A stack of four layers of electrons

Fermions with the Coulomb interaction fill parallel planes, each with density 1/(πr_s²) and a neutralizing background in that plane, with no tunnelling. In Hartree units, we bound the ground-state energy per particle, ε, for d = 15, 40 and 80.

Layer | Height z | Charge | r_s | Flavours | Principal masses
1 | 0 | −1 | 60 | 2 | 5, 45
2 | d | −1 | 50 | 2 | 1
3 | 2d | −1 | 30 | 1 | 1
4 | 4d | −1 | 60 | 6 | 2, 8

Bounds on ε are rounded outwards (lower ones down, upper ones up). Gaps and the trial's gain come from the printed numbers.

A layer with ν flavours has kinetic energy at least t = 1/(ν m r_s²), and its Fermi sea has the exchange energy −8/(3π√ν r_s), with m the masses' geometric mean and exchange reduced by the ellipse. From above, each layer is independently a sea, a polarized sea or a crystal (a polarized determinant of Gaussians on a triangular lattice). Let x be its share of the particles.

Layer | Share x | t | Exchange | Best state | Kinetic | Potential
1 | 25/186 | 0.00000926 | −0.00930 | crystal | 0.000316 | −0.01810
2 | 36/186 | 0.000200 | −0.0120 | crystal | 0.00131 | −0.02082
3 | 100/186 | 0.00111 | −0.0283 | crystal | 0.00308 | −0.03426
4 | 25/186 | 0.0000116 | −0.00561 | crystal | 0.000540 | −0.01788
So Σxt = 0.00064 and ε ≤ −0.0252.

From below (Onsager, Lieb–Narnhofer), smear each charge of layer i, and its background, over a ball of radius Rᵢ, and let zᵢⱼ be the layers' distances. By Newton's theorem that can only lower repulsion. The smeared energy is positive, once the self-energies 3x/(5R) are added. A sheet's potential is −2πn|z|, so unsmearing the backgrounds costs xᵢ⟨|zᵢⱼ + h − h′| − zᵢⱼ⟩/r_s,j² for each ordered pair of layers, h and h′ being heights in their balls. Within a layer that's 18xR/(35r_s²). For hollow shells 3/5 and 18/35 become 1/2 and 2/3.

d = 15 | 1 | 2 | 3 | 4
R | 35 | 29 | 27 | 39
R/r_s | 0.58 | 0.58 | 0.90 | 0.65
self-energy | 0.00230 | 0.00400 | 0.01195 | 0.00207
own background | 0.00067 | 0.00115 | 0.00829 | 0.00075
The overlap 2–3 (29 + 27 > 15) costs 0.00171, 1–2 (35 + 29 > 15) costs 0.00060, 3–4 (27 + 39 > 30) costs 0.00040, 1–3 (35 + 27 > 30) costs 0.00028 and 2–4 (29 + 39 > 45) costs 0.00002. The remaining overlap 1–4 costs less than 0.00001. So ε ≥ 0.00064 − 0.02032 − 0.01086 − 0.00302, which certifies −0.0336.

d = 40 | 1 | 2 | 3 | 4
R | 51 | 40 | 31 | 64
R/r_s | 0.85 | 0.80 | 1.0 | 1.1
self-energy | 0.00158 | 0.00290 | 0.01041 | 0.00126
own background | 0.00098 | 0.00159 | 0.00952 | 0.00123
The overlap 1–2 (51 + 40 > 40) costs 0.00022 and 2–3 (40 + 31 > 40) costs 0.00022. The remaining overlaps 1–3 and 3–4 together cost less than 0.00001. So ε ≥ 0.00064 − 0.01615 − 0.01332 − 0.00045, which certifies −0.0293.

d = 80 | 1 | 2 | 3 | 4
R | 62 | 53 | 32 | 65
R/r_s | 1.0 | 1.1 | 1.1 | 1.1
self-energy | 0.00130 | 0.00219 | 0.01008 | 0.00124
own background | 0.00119 | 0.00211 | 0.00983 | 0.00125
The overlap 1–2 (62 + 53 > 80) costs 0.00002. The remaining overlap 2–3 costs less than 0.00001. So ε ≥ 0.00064 − 0.01481 − 0.01438 − 0.00003, which certifies −0.0286.

ε ≥ | d = 15 | d = 40 | d = 80
equal shells | −0.0355 (R = 24) | −0.0315 (R = 29) | −0.0310 (R = 32)
unequal shells | −0.0352 | −0.0305 | −0.0298
unequal balls | −0.0336 | −0.0293 | −0.0286
best gap/0.0258, the trial's gain over Σxt | 33% | 16% | 13%